The Ising ferromagnet in a field on a three-dimensional net with coordination 5 and 7, from its Lee–Yang zeros

The infinite net has sites A and B in each cell (r₁,r₂,r₃). The bonds are A–A(1,0,0), A–A(0,1,0), A–B, A–B(−1,1,0), A–B(−1,0,−1), B–B(0,1,0) and their translates, where a bare letter means cell 0. Relative to all spins up, each bond of unlike spins has weight u = e^(−2βJ) = 3/5, and each down spin z = e^(−2βh) = 1/4. Bound p = lim (ln Z)/N per site.

Bounds are rounded outwards (lower ones down, upper ones up), and the table's gaps come from the printed numbers.

By Lee and Yang all zeros lie at z = e^(iθ), so p is the mean of g(x) = ½ ln(9/16 + (1/4)x) over x = 2 − 2cos θ in [0, 4], and g's derivatives alternate in sign. The cluster expansion p = Σ bₖzᵏ gives cₖ = ⟨cos kθ⟩ = −k bₖ, and then ⟨x⟩ = 2 − 2c₁, ⟨x²⟩ = 6 − 8c₁ + 2c₂, and so on.

A cell has one site of coordination 5 and one site of coordination 7, six bonds, no triangles and seven four-rings. Expanding the density of down spins on Weitz's tree of self-avoiding walks gives, per cell of two sites:
2b₁ = u⁵ + u⁷, so c₁ ≈ −0.05288
2b₂ = u⁸ + (3/2)u¹⁰ − u¹² − (5/2)u¹⁴, so c₂ ≈ −0.02173
2b₃ = u¹¹ + 5u¹³ − (8/3)u¹⁵ − 15u¹⁷ + 2u¹⁹ + (31/3)u²¹, so c₃ ≈ −0.01007
2b₄ = u¹⁴ + (37/2)u¹⁶ − 8u¹⁸ − (281/4)u²⁰ − 5u²² + (239/2)u²⁴ − 4u²⁶ − (209/4)u²⁸, so c₄ ≈ −0.006167
2b₅ = u¹⁷ + 62u¹⁹ − 10u²¹ − 329u²³ − (424/5)u²⁵ + 811u²⁷ + 188u²⁹ − 935u³¹ + 2u³³ + (1476/5)u³⁵, so c₅ ≈ −0.004173
2b₆ = 4u²⁰ + (377/2)u²² + (256/3)u²⁴ − (3061/2)u²⁶ − 685u²⁸ + 4700u³⁰ + 2516u³² − (16953/2)u³⁴ − (7270/3)u³⁶ + 7356u³⁸ + 55u⁴⁰ − (10739/6)u⁴², so c₆ ≈ −0.002995
The next cₖ are about −0.00221, −0.00168.

For k = 0, 1, …, the moments mₖ = ⟨xᵏ⟩ begin 1, 164512/78125, then about 6.37955, 21.3457, 74.8541, 269.784. The means of (4 − x)xᵏ begin 147988/78125, then about 2.04346, 4.17253, 10.5286, 29.6320. These means, and the rules and series below, use the unrounded cₖ.

A Gauss, Radau or Lobatto rule replaces the spectrum by a few weighted nodes with the same moments up to order K, fixing none, one or both ends of x's range as nodes. The others are the roots of a polynomial that is orthogonal under the weight which vanishes at those ends. The rule integrates a Hermite interpolant of g, whose remainder has one sign, so rules with a node at 0 give lower bounds and the others upper bounds.
K = 1: Lobatto gives 0.4736 g(0) + 0.5264 g(4) ≈ −0.136 + 0.117, so p ≥ −0.019.
   Gauss gives g(2.106), so p ≤ 0.043.
K = 2: Radau gives 0.3049 g(0) + 0.6951 g(3.030) ≈ −0.088 + 0.096, so p ≥ 0.008.
   Radau gives 0.64844 g(1.0788) + 0.35156 g(4) ≈ −0.0596 + 0.0784, so p ≤ 0.019.
K = 3: Lobatto gives 0.22337 g(0) + 0.51109 g(2.0419) + 0.26554 g(4) ≈ −0.06426 + 0.01800 + 0.05925, so p ≥ 0.0129.
   Gauss, from the roots of x² − 4.06708x + 2.18471, gives 0.47415 g(0.63691) + 0.52585 g(3.4302) ≈ −0.0773 + 0.0922, so p ≤ 0.0149.
K = 4: Radau, from the roots of x² − 5.0466285x + 5.1523385, gives 0.175636 g(0) + 0.400557 g(1.42115) + 0.4238065 g(3.625483) ≈ −0.050527 − 0.017182 + 0.081476, so p ≥ 0.01376.
   Radau, from the roots of x² − 3.0625x + 1.1010, gives 0.3715 g(0.4160) + 0.41584 g(2.6465) + 0.2127 g(4) ≈ −0.07536 + 0.04205 + 0.04746, so p ≤ 0.01415.

Gaps are relative to the last row's midpoint, p ≈ 0.0140.
K | p ≥ | p ≤ | gap/p
5 | 0.013917 | 0.013997 | 0.57%
6 | 0.013949 | 0.013967 | 0.13%
7 | 0.0139558 | 0.0139596 | 0.027%
8 | 0.01395729 | 0.01395812 | 0.0059%
These rules and 8 exact moments took 5 s. Up to K = 1 the lower rules don't beat the trivial p ≥ 0. The cluster expansion begins with about 0.01322 + 0.0006791 + 5.245×10⁻⁵ + 6.022×10⁻⁶ ≈ 0.01396. Over a range of z, until the bounds grow wide, K = 8 gives:
z | p ≥ | p ≤
1/10 | 0.005399 | 0.005400
1/4 | 0.013957 | 0.013959
1/2 | 0.02950 | 0.02992

The magnetization is M = ⟨(15/16)/(9/16 + (1/4)x)⟩. That function's derivatives have the opposite signs, so the K = 8 rules swap sides and give 0.970465 ≤ M ≤ 0.970480. Using only |cₖ| ≤ 1 beyond order 8 would leave a gap of 1.1×10⁻⁶ in p, 1.3 times the one in the row K = 8.